One electron on the bare nuclei of hypochlorous acid

The 3 nuclei of HClO are fixed by this idealized Z-matrix, in bohr and degrees:
O1
Cl2 O1 3.2
H3 O1 1.85 Cl2 110
One nonrelativistic electron in ℝ³ has H = −½Δ − Σ Zᵢ/rᵢ in atomic units. We enclose the deepest levels of this ion, HClO²⁵⁺.

Bounds are rounded outwards (lower ones down, upper ones up). Percentages come from the printed numbers.

Near a nucleus Z, the other 2 attract by Φ + U₁ + U₂ + …, where the multipole Uₗ has the angular mean square (Mₗrˡ)²/(2l+1), so M₁ is the field. Its 1s level should be near e = −Z²/2 − Φ. Distances are shown rounded, but all sums use them unrounded.
Cl2: Φ = 8/3.2 + 1/4.21 ≈ 2.738, so e ≈ −147.238. The fields, 0.78 from O1 and 0.056 from H3, combine to M₁ = 0.833; M₂ = 0.254 and M₃ = 0.078.

Cutting space into disjoint balls and their exterior, with Neumann conditions, lowers every level. For a nucleus alone in a ball of radius d, the slopes of hydrogen's regular s and p solutions at Zd give floors, in units of Z²: Cl (d = 0.9) has its first two levels above −0.501×289 and −0.126×289; O (d = 0.7) has no level under −0.503×64; H (d = 0.5) has no level under −3.056. In Cl2's ball the others attract by at most Σ Z/(distance − 0.9) ≈ 8/2.3 + 1/3.31, which rounds up to 3.8. The exterior's potential is harmonic, so it is lowest on some ball's surface. For each ball, here are that attraction, the floors under its first two levels, and the floor under the potential on its surface.
ball | others | first | second | surface
O1 | 7.7 | −39.9 | – | −19.2
Cl2 | 3.8 | −148.6 | −40.3 | −22.7
H3 | 10.6 | −13.7 | – | −12.6
So at most one level lies under ρ = −40.3, set by Cl2's second level, and the ground energy is at least −148.6, against −338 for the united atom. The balls tried give no ρ a full hartree above the 1s levels of O, so those aren't enclosed.

With that count, Temple's lower bound lies about σ²/(−40.3 − e) under the energy of a trial function with variance σ². A plain 1s has σ² ≈ M₁²/Z² + 9M₂²/2Z⁴ + 45M₃²/Z⁶. The factor 1 + Σ Uₗ(1/(lZ²) + r/((l+1)Z)), over l ≤ L, cancels those multipoles and gains about 9M₁²/4Z⁴ + 15M₂²/2Z⁶ + 525M₃²/8Z⁸.
Cl2: σ² ≈ 0.833²/289 + 0.254²/18560 + 0.078²/536390 ≈ 0.0024, and with every remainder bounded it is at most 0.0025, costing 0.0025/107 = 2.3×10⁻⁵. Polarizing gains 1.9×10⁻⁵ + 2.0×10⁻⁸ + 5.7×10⁻¹¹, and leaves σ² ≤ 3.7×10⁻⁶, 1.5×10⁻⁸, 2.7×10⁻⁹ for L = 1, 2, 3.

Temple's and Ritz's bounds take 60 ms of interval arithmetic. The table has the level's enclosure without polarization, its widths before rounding as L grows, and the best enclosure.
level | near | L=0 | widths at L=1, 2, 3 | best | width/Φ
1 | Cl2 | [−147.237634, −147.237610] | 3×10⁻⁸, 1×10⁻¹⁰, 3×10⁻¹¹ | [−147.237629402, −147.237629401] | 4×10⁻⁸%

To more digits Cl2's e is in [−147.2376107, −147.2376106], so level 1 lies between 1.87×10⁻⁵ and 1.89×10⁻⁵ below it. The balls' −148.6 was 0.93% too low.